The first gap of a non-separable three-dimensional optical lattice, without searching the zone

An atom in the infinite continuum has H = −(∂x² + ∂y² + 2∂z²) + V, of period 2π in each coordinate, with

V = −0.4 C₁ − 0.5 C₂ − 0.5 C₃ + 0.2 C₄ − 0.3 C₅ + 0.4 C₆ − 0.8 C₇ − 0.4 C₈
C₁ = cos x
C₂ = cos y
C₃ = cos z
C₄ = cos 2x
C₅ = cos x cos z
C₆ = cos 2y
C₇ = cos 2z
C₈ = cos x cos y cos 2z

All quantities are dimensionless, and Eₙ(k) is the nth Bloch level. Bound Δ = min E₂(k) − max E₁(k).

Bounds are rounded outwards (lower ones down, upper ones up). Percentages and bounds on Δ come from the printed numbers.

First compare with separable potentials. For factors in [−1, 1], a product falls short of 1 by at most the sum of their shortfalls, and is at most the mean of their squares. Both bounds are exact at the origin:

−1 + cos x + cos z ≤ C₅ ≤ 1/2 + (1/4) cos 2x + (1/4) cos 2z
−2 + cos x + cos y + cos 2z ≤ C₈ ≤ 1/2 + (1/6) cos 2x + (1/6) cos 2y + (1/6) cos 4z
V ≥ V₋ = −0.35 − 0.4 cos x + (7/120) cos 2x − 0.5 cos y + (1/3) cos 2y − 0.5 cos z − 0.875 cos 2z − (1/15) cos 4z
V ≤ V₊ = 1.1 − 1.1 cos x + 0.2 cos 2x − 0.9 cos y + 0.4 cos 2y − 0.8 cos z − 1.2 cos 2z

Their bands are sums of one-dimensional bands, whose edges are periodic or antiperiodic levels. Leaving out the constants:

axis | V₋: band 1 starts above | V₋: band 2 starts above | V₊: band 1 ends below
x | −0.073 | 0.421 | −0.377
y | −0.106 | 0.403 | −0.229
z | −0.131 | 0.725 | −0.153

So E₁ ≤ 1.1 − 0.377 − 0.229 − 0.153 = 0.341 and, exciting along x, E₂ ≥ −0.35 + 0.421 − 0.106 − 0.131 = −0.166. These bounds overlap, so they don't decide whether there is a gap.

Next put walls at x, y, z = ±π. Every Bloch state is allowed by free (Neumann) walls, and every state within hard (Dirichlet) walls obeys any Bloch condition. So at all k, E₂ is at least the second free level N₂, and E₁ at most the first hard level D₁. The box's states separate by parity. Term by term V ≥ −(0.4×1 + 0.5×1 + 0.5×1 + 0.2×1 + 0.3×1 + 0.4×1 + 0.8×1 + 0.4×1) = −3.5, and subdividing the cell proves V ≥ v = −2.46.

The factor cosⁿ(x/2) vanishes on the walls, and has ⟨−∂x²⟩ = n²/(8n − 4) and ⟨cos hx⟩ = n!²/[(n − h)!(n + h)!]. The product with n = 1, 1 and 2 has kinetic energy 1/4 + 1/4 + 2/3, and ⟨C₁⟩ = 1/2, ⟨C₂⟩ = 1/2, ⟨C₃⟩ = 2/3, ⟨C₄⟩ = 0, ⟨C₅⟩ = 1/3, ⟨C₆⟩ = 0, ⟨C₇⟩ = 1/6 and ⟨C₈⟩ = 1/24. So D₁ ≤ 0.134.

N₂ is the least of the second all-even free level and the other parities' lowest ones.

In large bases of sines and cosines, Ritz's method and a Schur complement, with V ≥ −2.46 on the omitted functions, give:

walls | first function | its energy | lowest level | second level
free | 1 | 0 | [−0.349, −0.348] | [0.907, 0.908]
free | sin(z/2) | 0.75 | [0.590, 0.591] | –
free | sin(y/2) | 0.5 | [0.16141, 0.16142] | –
free | sin(x/2) | 0.45 | [0.198, 0.199] | –
free | sin(y/2) sin(z/2) | 1.25 | [1.085, 1.086] | –
free | sin(x/2) sin(z/2) | 1.125 | [0.967, 0.968] | –
free | sin(x/2) sin(y/2) | 0.95 | [0.686, 0.687] | –
free | sin(x/2) sin(y/2) sin(z/2) | 1.625 | [1.454, 1.455] | –
hard | cos(x/2) cos(y/2) cos(z/2) | 0.225 | [0.03752, 0.03753] | –

So N₂ ≥ 0.16141, from the sin(y/2) level, D₁ ≤ 0.03753, and Δ ≥ 0.12388. Conversely, E₂ ≤ 0.16142 at k = (0, 1/2, 0) and E₁ ≥ 0.03752 at (1/2, 1/2, 1/2), so Δ ≤ 0.12390. Reflected in the walls, a box's states are Bloch states, and here the walls lose nothing within the precision. Smaller bases, with at least one function for each level, fall short of that upper bound on Δ as follows.

kinetic energy up to | free functions | N₂ ≥ | D₁ ≤ | Δ ≥ | relative shortfall | time
1 | 10 | −1.30 | 0.23 | −1.53 | 1335% | 73 ms
2.5 | 26 | 0.02 | 0.23 | −0.21 | 269% | 0.2 s
5 | 59 | 0.139 | 0.074 | 0.065 | 48% | 80 ms
10 | 138 | 0.159 | 0.060 | 0.099 | 20% | 0.1 s
20 | 343 | 0.16139 | 0.03795 | 0.12344 | 0.37% | 0.2 s
40 | 907 | 0.16141 | 0.03754 | 0.12387 | 0.024% | 0.5 s

Moving one pair of walls to 0 and 2π gives N₂ ≥ −0.258 and D₁ ≤ 0.594 for x; N₂ ≥ −0.253 and D₁ ≤ 0.47 for y; N₂ ≥ −0.129 and D₁ ≤ 0.844 for z. Each of these fails to separate the bands.